Pairing of 6 active neutrons in the orbits above ²⁰⁸Pb: quasi-spin bounds

Above a frozen core, the model keeps three levels (g9/2, i11/2, j15/2) at ε = 0, 0.8, 1.4 MeV, with room for 5, 6, 8 time-reversed pairs. Of the 6 neutrons, two in g9/2 stay unpaired (seniority 2), and their fixed energy 0 is left out. With p_j pairs in level j, and S₊ = Σ S_j₊ creating a pair in any state,
H = 1.6 p₂ + 2.8 p₃ − G S₊S₋, G = 0.04 MeV.
Bound the lowest energy E in this sector.

Bounds are rounded outwards (lower ones down, upper ones up), and the terms that go into them to the safe side. Gaps come from the printed numbers, unless stated otherwise.

Blocking leaves Ω = 3, 6, 8 places for 2 pairs. The levels are quasi-spins 3/2, 3, 4, with S_j₊S_j₋ = p_j(Ω_j − p_j + 1). The Fermi sea p = (2, 0, 0) gives E ≤ 0 − 0.04·(2·2) = −0.16. The total quasi-spin is ≤ 17/2, so its Casimir gives S₊S₋ ≤ 2·16 = 32 and E ≥ 0 − 0.04·32 = −1.28. The state φ that attains 32 fills each level to 2/17, and has energy (2/17)·32 − 1.28 ≤ 2.4848.

Schur complement. The state φ draws 2 of 17 places without replacement, so its energy variance is (2·15/16)·[78.08/17 − (32/17)²] ≤ 1.96817. Orthogonal to φ the quasi-spin is ≤ 15/2, so S₊S₋ ≤ 1·15 and H ≥ 0 − 0.04·15 = −0.6. With φ's energy rounded down, the lower root of (2.4847 − E)(−0.6 − E) = 1.96817 gives E ≥ −1.1426.

Two-level pieces. Write H as a sum of two pieces, each with one step of the spectrum and a share of G, so that E is at least the sum of their minima. With q pairs above level k, a piece is tridiagonal in q, for two quasi-spins that Perron–Frobenius makes maximal.
k | piece | quasi-spins | q | lowest ≥
1 | 1.6 q − 0.03996 S₊S₋ | 3/2, 7 | 0 to 2 | −0.24046
2 | 1.2 q − 0.00004 S₊S₋ | 9/2, 4 | 0 to 2 | −0.00065
Piece 1 has diagonal (−0.15984, 0.92068, 2.16104) and off-diagonal −0.03996·(√56, √78). Shifted by 0.24046, its pivots are 0.0806, 0.0520, 0.0051 > 0.
Piece 2 has diagonal (−0.00064, 1.19932, 2.39944) and off-diagonal −0.00004·(√128, √126). Shifted by 0.00065, its pivots are 1.00×10⁻⁵, 1.18, 2.4 > 0.
Summing both, E ≥ −0.2412.

Barta. No off-diagonal element of H is positive, so E is at least the least local energy Hψ/ψ of any ψ > 0. With the amplitude Π x_j^p_j on each placement of the 2 pairs, Hψ/ψ = Σ 2ε_j p_j − G[2 + (Σ p_j/x_j)(Σ (Ω_j − p_j) x_j)]. For x = 1, 0.0903, 0.0537, the five lowest of the 6 fillings p and the highest are
(0, 2, 0): 3.2 − 0.04·(2 + 22.1484·3.7908) ≥ −0.2385
(2, 0, 0): 0 − 0.04·(2 + 2·1.9714) ≥ −0.2378
(0, 0, 2): 5.6 − 0.04·(2 + 37.24395·3.864) ≥ −0.2365
(0, 1, 1): 4.4 − 0.04·(2 + 29.69618·3.8274) ≥ −0.2264
(1, 1, 0): 1.6 − 0.04·(2 + 12.0742·2.8811) ≥ 0.1285
(1, 0, 1): 2.8 − 0.04·(2 + 19.62198·2.9177) ≥ 0.4299
So E ≥ −0.2385.

Cauchy–Schwarz. With weights w = 0.74275, 0.14512, 0.11213 of sum 1, S₊S₋ ≤ Σ S_j₊S_j₋/w_j, so H ≥ Σ f_j(p_j) with convex f_j:
f₁ = −(0.04/0.74275) p(4 − p), increments −0.16156, −0.05385, 0.05385
f₂ = 1.6 p − (0.04/0.14512) p(7 − p), increments −0.05380, 0.49746, 1.04873, 1.60000, 2.15127, 2.70254
f₃ = 2.8 p − (0.04/0.11213) p(9 − p), increments −0.05383, 0.65963, 1.37308, 2.08654, 2.80000, 3.51346, 4.22692, 4.94037
The 2 smallest increments end at −0.05385 (next: −0.05383) and give p = (2, 0, 0), so E ≥ −0.215416 + 0 + 0 ≥ −0.215416.

The projected BCS state (S₁₊ + 0.065 S₂₊ + 0.038 S₃₊)²|blocked⟩/2! has a squared norm of about 3.11, the t² coefficient of (1 + t)³ (1 + 0.004225 t)⁶ (1 + 0.001444 t)⁸. It has ⟨p⟩ ≈ 1.96, 0.0247, 0.0113 and, from unrounded values, Σ 2ε_j⟨p_j⟩ ≤ 0.0710917 and ⟨S₊S₋⟩ ≥ 7.154883, so E ≤ 0.0710917 − 0.04·7.154883 ≤ −0.215103. Barta's least and greatest local energies Hψ/ψ for a converged ψ > 0 (6 components, 10 ms) give −0.215214 ≤ E ≤ −0.215213, with ⟨p⟩ ≈ 1.96, 0.0248, 0.0112. That upper bound is a gain of 0.055213 MeV on the sea, of which this projected state misses 0.20%.

The column G = 0.04 gives the gap from each lower bound above to −0.215213, as a share of that gain. The other two use their own gains, and retuned, unrounded bounds.
method | G = 0.01 | G = 0.04 | G = 0.16 | time
Casimir | 9853% | 1929% | 179% | <1 ms
Schur | 20969% | 1680% | 70% | <1 ms
two-level pieces | 36% | 47% | 16% | 20 ms
Barta | 48% | 42% | 5.3% | 20 ms
Cauchy–Schwarz | 0.011% | 0.37% | 23% | 30 ms